Temple and Schur bounds for Fe₅ as a 5-site fragment of the triangular lattice

All 5 sites are Fe³⁺ (s = 5/2). H = Σ J Sᵢ·Sⱼ over 6 bonds (model values, cm⁻¹):
J = 22 on 3–5
J = 20 on 1–2, 1–3, 2–3, 2–4, 3–4
Bound E(S), the lowest energy of total spin S, and find the ground state's spin.

Bounds are rounded outwards (lower ones down, upper ones up), and the squared elements w and the terms of Schur's sum are rounded up. Errors and differences come from the printed numbers.

With S(…) summing spins, H is H₀ = 20 S(1,4)·S₂ + 20 S(1,2,4,5)·S₃ plus V = 2 S₃·S₅. If S(1,4), S(1,2,4) and S(1,2,4,5) have spins a, b and c, H₀ has Kambe's levels ε = −10 a(a+1) + 10 b(b+1) − 10 c(c+1) + 10 S(S+1) − 175. Also 2 S₃·S₅ ≥ −2×(5/2)×(5/2 + 1) = −17.5.

By Weyl, a sector's nth level is at least its nth ε − 17.5; ρ is this bound for n = 2. Its first Kambe state has ⟨H⟩ = η ≥ E, where each bond of V adds J × projection factors × the dot product of the groups it joins. V's squared elements w to other states follow from 6j symbols, and only nonzero ones are listed. Temple gives E ≥ η − Σw/(ρ − η) if η < ρ. The Schur complement gives E ≥ L if L < ρ and Σ w/(ε − 17.5 − L) ≤ η − L.

S = 5/2, 111 multiplets: (a, b, c) = (5, 5/2, 5) at ε = −600, (5, 7/2, 5) at −530, (5, 5/2, 4) at −500, (4, 5/2, 5) at −500, …
  η = −600 + 2×(1/2)×(−15) = −615, and ρ = −547.5.
  To (5, 5/2, 4) at −500: w = 2²×275/144 < 7.639
  Temple: E ≥ −615 − 7.639/67.5 ≥ −615.1132.
  Schur: L = −615.0783 works, as 7.639/97.5783 ≤ 0.07829 ≤ 0.0783.

S = 7/2, 120 multiplets: (a, b, c) = (5, 7/2, 6) at ε = −580, (5, 5/2, 5) at −530, (5, 9/2, 6) at −490, (4, 7/2, 6) at −480, …
  η = −580 + 2×(5/12)×(−35/2) = −7135/12, between −594.58334 and −594.58333, and ρ = −547.5.
  To (5, 7/2, 5) at −460: w = 2²×15925/6336 < 10.06
  Temple: E ≥ −594.58334 − 10.06/47.08333 ≥ −594.7971.
  Schur: L = −594.6692 works, as 10.06/117.1692 ≤ 0.08586 ≤ 0.08586.

Diagonalization certifies −615.072795 ≤ E(5/2) ≤ −615.072794. Errors from that upper end, relative to η − E ≈ −615 + 615.072794 = 0.072794, with Schur and Ritz keeping the lowest Kambe states exactly:
  Weyl: ≥ −617.5 (3334%)
  Temple: ≥ −615.1132 (56%)
  1 to 2 states: ≥ −615.0783 (7.6%), ≤ −615 (100%)
  4 states: ≥ −615.072801 (<0.01%), ≤ −615.072700 (0.13%)

For other spins Weyl gives E(3/2) ≥ −567.5 from (5, 5/2, 4), E(9/2) ≥ −557.5 from (5, 9/2, 7), E(1/2) ≥ −517.5 from (5, 5/2, 3), and no less for the rest. So S = 5/2 is lowest, by between −594.6692 + 615.072794 = 20.403594 and −594.58333 + 615.072795 = 20.489465 cm⁻¹.